Li₂⁵⁺ at a bond length of 10, lowest δu state: a moment bootstrap for the energy, and which identities to add

An electron moves around two fixed nuclei on the z axis: A, of charge 3, at z = −5, and B, of charge 3, at z = 5. Its distances are a from A and b from B. E is the lowest level with angular momentum 2 about the z axis that is odd in z. In atomic units, without the constant Coulomb energy between A and B,
  H = −∇²/2 + V, with V = −3/a − 3/b.
A large variational calculation gives E ≈ −0.791023 (computed), and the continuum for this symmetry starts at 0. The task is to prove a lower bound without a basis set.

The configurations are |a − b| ≤ 10 ≤ a + b. Let c = (a² + b² − 100)/(2ab), the cosine of the angle between the directions to A and B. Also z = (a² − b²)/20. The lowest state is unique and has no nodes beyond those that its symmetry forces, so it is χ times a function of a and b that is symmetric in a and b, where χ = (x + iy)²z. As ∇²χ = 0, ∇²(χf) = χΔf, where Δf = ∇²f + 2∇χ·∇f/χ. Then
  |∇a|² = 1, |∇b|² = 1, ∇a·∇b = c, Δa = 10/(az) + 8/a, Δb = 8/b − 10/(bz).

Let ψ be the lowest state, ⟨X⟩ the mean of X with weight |ψ|², and g = ∇ ln(ψ/χ). For any function f, ⟨f(H − E)⟩ = 0, which after integrating by parts reads
  ⟨f|g|²/2 + f(V − E) − Δf/4⟩ = 0.
For any vector field Y, integrating by parts gives
  ⟨Y·g + div Y/2⟩ = 0,
where div includes the weight |χ|², so that div(h∇v) = ∇h·∇v + hΔv. Here Y and ∇f must stay bounded near the charges, have no jumps, and grow at most like a power, so that no boundary term is left. The bootstrap keeps a few of these identities, forgets that they come from a wave function, and allows any probability distribution of the configuration and of g that satisfies them. The bound is the lowest energy of any allowed distribution. An identity that this distribution already satisfies can't improve it alone. One that it violates may not either, if other distributions tie with it. To prove a bound, add the identities with multipliers, so that f and Y become sums. Completing the square in g gives
  ⟨f(V − E) − Δf/4 + div Y/2 − |Y|²/(2f)⟩ ≤ 0, provided that f ≥ 0.
So if the function in these brackets is nowhere negative with E₀ in place of E, then (E − E₀)⟨f⟩ ≥ 0, and E ≥ E₀. “Proved” means that this was verified rigorously for all configurations by Bernstein subdivision. Proved bounds are rounded down, and the gaps and their percentages come from the bounds and E as printed. Limits are for ε → 0⁺, and a vanishing probability can still add to a mean that is large there. The distributions are rounded, so they meet even the kept identities only to within about 3% of their terms.

Each round scans a list of 16 simple identities for single additions, taking each f with its matching Y. It also looks for groups, by adding all the identities up to some degree and, if they gain, dropping the least useful in turn. It sets aside additions that gain too little, are numerically doubtful, or would bring more than 6 new identities or 17 in all. Of the rest it keeps the one with the largest estimate of ln(old gap/new gap)/(n + 1), even if another has a better bound. Here n is the number of identities added, and the gap is to the computed E. Any other additions shown are picked afterwards, and only if their bounds are worse and don't nearly tie. The tests on the distributions also come afterwards, and play no part in the choice.

Start with (1) and (2):
  (1) f = 1: ⟨|g|²⟩/2 − 3⟨1/a⟩ − 3⟨1/b⟩ − E = 0.
  (2) Y = ∇a + ∇b: ⟨∇a·g⟩ + ⟨∇b·g⟩ + 5⟨1/(az)⟩ − 5⟨1/(bz)⟩ + 4⟨1/a⟩ + 4⟨1/b⟩ = 0.
With f = 1 and Y = ∇a + ∇b, E ≥ −2 is proved, which leaves a gap of 1.2 to the computed E.
The allowed distribution with the lowest energy is about this one (computed), which no wave function has:
  probability 1 at a = 1/ε + 10, b = 1/ε (far away, on the axis, on the side of B), with g = −∇a − ∇b
  probability 1.3ε at a = 10 + ε, b = ε (at B), with g = −∇a − ∇b

Round 1. Some of the candidate identities, tested on this distribution with E = −2:
  (3) f = a² + b²: ⟨(a² + b²)|g|²⟩/2 − 9 − 3⟨a²/b⟩ − 3⟨a⟩ − 3⟨b²/a⟩ − 3⟨b⟩ − E⟨a² + b²⟩ = 0.
    Here the left side tends to +∞.
  (4) Y = a²∇a + b²∇b: ⟨a²∇a·g⟩ + ⟨b²∇b·g⟩ + 5⟨a/z⟩ − 5⟨b/z⟩ + 5⟨a⟩ + 5⟨b⟩ = 0.
    Here the left side tends to −∞.
  (5) f = a³ + b³: ⟨(a³ + b³)|g|²⟩/2 − 15⟨a/z⟩/2 + 15⟨b/z⟩/2 − 15⟨a⟩/2 − 15⟨b⟩/2 − 3⟨a³/b⟩ − 3⟨a²⟩ − 3⟨b³/a⟩ − 3⟨b²⟩ − E⟨a³ + b³⟩ = 0.
    Here the left side tends to +∞.
  (6) Y = a³∇b + b³∇a: ⟨b³∇a·g⟩ + ⟨a³∇b·g⟩ − 5⟨a³/(bz)⟩ + 5⟨b³/(az)⟩ + 4⟨a³/b⟩ + 4⟨b³/a⟩ + 3⟨a²c⟩/2 + 3⟨b²c⟩/2 = 0.
    Here the left side tends to −∞.
  (7) Y = a³∇a + b³∇b: ⟨a³∇a·g⟩ + ⟨b³∇b·g⟩ + 5⟨a²/z⟩ − 5⟨b²/z⟩ + 11⟨a²⟩/2 + 11⟨b²⟩/2 = 0.
    Here the left side tends to −∞.
  (8) f = ab: ⟨ab|g|²⟩/2 + 5⟨a/(bz)⟩/2 − 5⟨b/(az)⟩/2 − 2⟨a/b⟩ − 2⟨b/a⟩ − 3⟨a⟩ − 3⟨b⟩ − ⟨c⟩/2 − E⟨ab⟩ = 0.
    Here the left side tends to +∞.
  (9) Y = ab∇a + ab∇b: ⟨ab∇a·g⟩ + ⟨ab∇b·g⟩ − 5⟨a/z⟩ + 5⟨b/z⟩ + ⟨a(9 + c)⟩/2 + ⟨b(9 + c)⟩/2 = 0.
    Here the left side tends to −∞.
  (10) Y = a²∇b + b²∇a: ⟨b²∇a·g⟩ + ⟨a²∇b·g⟩ − 5⟨a²/(bz)⟩ + 5⟨b²/(az)⟩ + 4⟨a²/b⟩ + 4⟨b²/a⟩ + ⟨ac⟩ + ⟨bc⟩ = 0.
    Here the left side tends to −∞.
Adding identities to those kept so far would give (computed):
  (5), (6) and (7): E ≥ −0.832
  (8) and (9): E ≥ −1.683
  (3), (4) and (10): E ≥ −0.798
Keep (3), (4) and (10). Leaving one of them out would give, for example (computed):
  (3) and (4) alone: E ≥ −0.924
With f = 1 + 0.0222a² + 0.0222b² and Y = (0.76 + 0.003a² + 0.0246b²)∇a + (0.76 + 0.0246a² + 0.003b²)∇b, E ≥ −0.7984 is proved, which leaves a gap of 0.0074.
The allowed distribution with the lowest energy is left out, because once rounded it would make an addition that gains look useless.

Round 2. Some of the candidate identities:
  (11) f = a + b: ⟨(a + b)|g|²⟩/2 − 5⟨1/(az)⟩/2 + 5⟨1/(bz)⟩/2 − 2⟨1/a⟩ − 2⟨1/b⟩ − 6 − 3⟨a/b⟩ − 3⟨b/a⟩ − E⟨a + b⟩ = 0.
  (12) Y = a∇b + b∇a: ⟨b∇a·g⟩ + ⟨a∇b·g⟩ − 5⟨a/(bz)⟩ + 5⟨b/(az)⟩ + 4⟨a/b⟩ + 4⟨b/a⟩ + ⟨c⟩ = 0.
  (13) Y = a∇a + b∇b: ⟨a∇a·g⟩ + ⟨b∇b·g⟩ + 9 = 0.
Adding identities to those kept so far would give (computed):
  (8) and (9): E ≥ −0.7975
  (11), (12) and (13): E ≥ −0.7961
  (8), (9), (12) and (13): E ≥ −0.7944
  (12): E ≥ −0.7977
Keep (8), (9), (12) and (13). Leaving one of them out would give, for example (computed):
  (9), (12) and (13) alone: E ≥ −0.7965
  (8), (12) and (13) alone: E ≥ −0.7953
With f = 1 + 0.00554a² − 0.008ab + 0.00554b² and Y = (0.6711 − 0.053a + 0.048b + 0.0029a² − 0.0046ab + 0.00363b²)∇a + (0.6711 + 0.048a − 0.053b + 0.00363a² − 0.0046ab + 0.0029b²)∇b, E ≥ −0.7945 is proved, which leaves a gap of 0.0035.
The allowed distribution with the lowest energy is about this one (computed), which no wave function has:
  probability 0.811 at a = 10.31, b = 3.64 (on the side of B), with g = −0.355∇a − 0.899∇b
  probability 0.1 at a = 8.4, b = 1.6 (between A and B, on the side of B), with g = −0.35∇a − 0.918∇b
  probability 0.089 at a = 12.4, b = 2.4 (on the axis, on the side of B), with g = −0.28∇a − 0.958∇b
  probability 0.47ε² at a = 1/ε + 10, b = 1/ε (far away, on the axis, on the side of B), with g = −0.627∇a − 0.627∇b
  probability 0.018ε at a = 10 + ε, b = ε (at B), with g = −0.28∇a − 0.974∇b

Round 3. Some of the candidate identities, tested on this distribution with E = −0.7945:
  (14) f = a²b + ab²: ⟨(a²b + ab²)|g|²⟩/2 + 5⟨a²/(bz)⟩/2 + 5⟨a/z⟩ − 5⟨b²/(az)⟩/2 − 5⟨b/z⟩ − 2⟨a²/b⟩ − 9⟨a⟩/2 − 2⟨b²/a⟩ − 9⟨b⟩/2 − 3⟨a²⟩ − 6⟨ab⟩ − ⟨ac⟩ − 3⟨b²⟩ − ⟨bc⟩ − E⟨a²b + ab²⟩ = 0.
    Here the left side tends to +∞.
  (15) Y = a²b∇b + ab²∇a: ⟨ab²∇a·g⟩ + ⟨a²b∇b·g⟩ − 5⟨a²/z⟩ + 5⟨b²/z⟩ + 9⟨a²⟩/2 + 9⟨b²⟩/2 + 2⟨abc⟩ = 0.
    Here the left side tends to −∞.
  (16) Y = a²b∇a + ab²∇b: ⟨a²b∇a·g⟩ + ⟨ab²∇b·g⟩ + 10⟨ab⟩ + ⟨a²c⟩/2 + ⟨b²c⟩/2 = 0.
    Here the left side tends to −∞.
  (5) as above.
    Here the left side tends to +∞.
  (6) as above.
    Here the left side tends to −∞.
  (7) as above.
    Here the left side tends to −∞.
  (11) as above.
    Here the left side is 7.4 − 0.05 + 0.2 − 0.2 − 0.7 − 6.0 − 10.4 − 1.0 + 10.8 ≈ 0.05.
Adding identities to those kept so far would give (computed):
  (14), (15) and (16): E ≥ −0.7936
  (5), (6) and (7): E ≥ −0.7934
  (11): no gain (meaning under about 1% of what is left to gain)
  (7) and (14): E ≥ −0.7931
Keep (7) and (14). Leaving one of them out would give, for example (computed):
  (14) alone: E ≥ −0.7937
With f = 1 + 0.003984a² − 0.011ab + 0.003984b² + 0.00013a²b + 0.00013ab² and Y = (0.7561 − 0.078a + 0.028b + 0.0049a² − 0.004ab + 0.00314b² − 0.00007a³)∇a + (0.7561 + 0.028a − 0.078b + 0.00314a² − 0.004ab + 0.0049b² − 0.00007b³)∇b, E ≥ −0.7932 is proved, which leaves a gap of 0.0022.
One more round was tried, but did not end in a better proved bound.

With 11 identities, the gap is 0.18% of the first one, and 0.28% of the binding energy.